Periodic minorants for the fluxonium potential 0.25φ² + 16 cos φ − 8 cos 2φ

A Josephson junction shunted by an inductor, at half a flux quantum, has H = 4n² + V in units of its charging energy, with V = 0.25φ² + 16 cos φ − 8 cos 2φ. Here n = −i d/dφ, and φ runs over the whole line. Bound the two lowest levels, E₀ and E₁.

Bounds, including those on π² and E₁ − E₀, are rounded outwards (lower ones down, upper ones up). Gaps come from the printed numbers, and keep two significant digits.

Replacing the cosines by −24 leaves an oscillator of frequency 2, so E₀ ≥ −23.00 and E₁ ≥ −21.00. To do better, take a whole number M, put z = cos(φ/M), and keep the first J of the positive terms in φ² = M²[2(1 − z) + (1/3)(1 − z)² + (4/45)(1 − z)³ + …], for |φ| ≤ πM. Neumann cuts at ±πM only lower the levels, so in each parity the lesser of the inner level and the least V outside is a lower bound. With M = 4, V > 15.2 outside, as π² > 9.8, and J = 1 gives V ≥ −1024z⁸ + 2048z⁶ − 1152z⁴ + 128z² − 8z + 16 inside. The inner problem's lowest even and odd states ψ have the sign of a factor G, so μₜ = ∫zᵗGψ dφ are moments of a positive measure (Handy and Bessis). Write (H − E)Gh(z) = GR, with primes for d/dz. Then ∫GRψ dφ = 0 is their recursion.
For E₀, with G = 1 and μ₀ = 1:
  R = (0.25z² − 0.25)h″ + 0.25zh′ + (−1024z⁸ + 2048z⁶ − 1152z⁴ + 128z² − 8z + 16 − E)h
  −1024μₜ₊₈ + 2048μₜ₊₆ − 1152μₜ₊₄ + 128μₜ₊₂ − 8μₜ₊₁ + [0.25(t² + 64) − E]μₜ − 0.25t(t − 1)μₜ₋₂ = 0
  μ₈ = (16 − E − 8μ₁ + 128μ₂ − 1152μ₄ + 2048μ₆)/1024
  μ₉ = (65μ₁ − 4Eμ₁ − 32μ₂ + 512μ₃ − 4608μ₅ + 8192μ₇)/4096
  μ₁₀ = (63 − 4E − 32μ₁ + 546μ₂ − 2Eμ₂ − 16μ₃ − 4352μ₄ + 5888μ₆)/2048
At E = −16,
  h = z⁶ − 2z⁵ + z⁴ + 0.2z² − 0.262z + 0.0689
  h′ = 6z⁵ − 10z⁴ + 4z³ + 0.4z − 0.262
  h″ = 30z⁴ − 40z³ + 12z² + 0.4
  R = −1024z¹⁴ + 2048z¹³ + 1024z¹² − 4096z¹¹ + 691.2z¹⁰ + 2572.288z⁹ − 684.9536z⁸ − 800.576z⁷ + 95.7072z⁶ + 217.324z⁵ − 25.2728z⁴ − 25.136z³ + 14.5152z² − 9.0007z + 2.1048
R is positive for −1 < z < 1, with minimum 1.7×10⁻⁴ at z ≈ 0.723. As h > 0 too, the local energy E + R/h exceeds E, and E₀ > −16 (Barta).
For E₁, with G = sin(φ/8) and μ₀ = 1:
  R = (0.25z² − 0.25)h″ + (0.5z + 0.25)h′ + (−1024z⁸ + 2048z⁶ − 1152z⁴ + 128z² − 8z + 16.0625 − E)h
  −1024μₜ₊₈ + 2048μₜ₊₆ − 1152μₜ₊₄ + 128μₜ₊₂ − 8μₜ₊₁ + [0.0625(4t² + 4t + 257) − E]μₜ + 0.25tμₜ₋₁ − 0.25t(t − 1)μₜ₋₂ = 0
  μ₈ = (257 − 16E − 128μ₁ + 2048μ₂ − 18432μ₄ + 32768μ₆)/16384
  μ₉ = (4 + 265μ₁ − 16Eμ₁ − 128μ₂ + 2048μ₃ − 18432μ₅ + 32768μ₇)/16384
  μ₁₀ = (506 − 32E − 248μ₁ + 4377μ₂ − 16Eμ₂ − 128μ₃ − 34816μ₄ + 47104μ₆)/16384
At E = −16,
  h = z⁶ − 3z⁵ + 3.5z⁴ − 2.1z³ + 0.76z² − 0.183z + 0.0246
  h′ = 6z⁵ − 15z⁴ + 14z³ − 6.3z² + 1.52z − 0.183
  h″ = 30z⁴ − 60z³ + 42z² − 12.6z + 1.52
  R = −1024z¹⁴ + 3072z¹³ − 1536z¹² − 3993.6z¹¹ + 5237.76z¹⁰ − 657.408z⁹ − 2372.7104z⁸ + 1652.416z⁷ − 310.5767z⁶ − 203.1715z⁵ + 204.20955z⁴ − 84.63525z³ + 18.0453z² − 2.6257375z + 0.3629875
R is positive for −1 < z < 1, with minimum 4.6×10⁻⁴ at z ≈ 0.723. Also h > 0, so E₁ > −16.

The table has the best bounds found for other M and J too, each with an exactly checked h. Diagonalization guides the choice of M, E and the highest moment, and the times leave out the lower orders run first. The gap is from E₀'s lower bound to its best upper bound, which is given below, relative to E₁ − E₀ ≈ 2.11×10⁻⁴.

M | J | highest moment in either parity | E₀ ≥ | E₁ ≥ | gap | seconds
4 | 1 | 40 | −12.65 | −12.65 | 670 | 2
4 | 2 | 40 | −12.522 | −12.521 | 64 | 2
5 | 1 | 48 | −12.596 | −12.596 | 410 | 4
5 | 3 | 56 | −12.50890 | −12.50869 | 2.0 | 8
6 | 4 | 80 | −12.508492 | −12.5082780 | 0.059 | 22
7 | 8 | 80 | −12.50847978 | −12.50826911 | 0.0011 | 44

For M = 5 and J = 3 the potential is (−147456z¹⁰ + 368640z⁸ − 322560z⁶ + 9216z⁵ + 115200z⁴ − 11540z³ − 14265z² + 2220z + 833)/36. Moments up to z¹², z¹⁶, z²⁰, z²⁴, z³², z⁴⁰, z⁴⁸ and z⁵⁶ give E₀ ≥ −21.5, −15.0, −13.7, −12.90, −12.560, −12.5107, −12.50903 and −12.50890.

From above, a Gaussian of variance v, and φ times it, have the energies
  1/v + 0.25v + 16 exp(−0.5v) − 8 exp(−2v)
  3/v + 0.75v + 16(1 − v) exp(−0.5v) − 8(1 − 4v) exp(−2v)

oscillator states of each parity | v | E₀ ≤ | E₁ ≤
1 | 4 | 3.42 | −2.70
4 | 0.6 | −11.90 | −12.36
12 | 0.4 | −12.508454 | −12.5082614
45 | 0.8 | −12.50847955 | −12.50826877

So the best bounds put the transition energy E₁ − E₀ in [0.00021044, 0.00021101].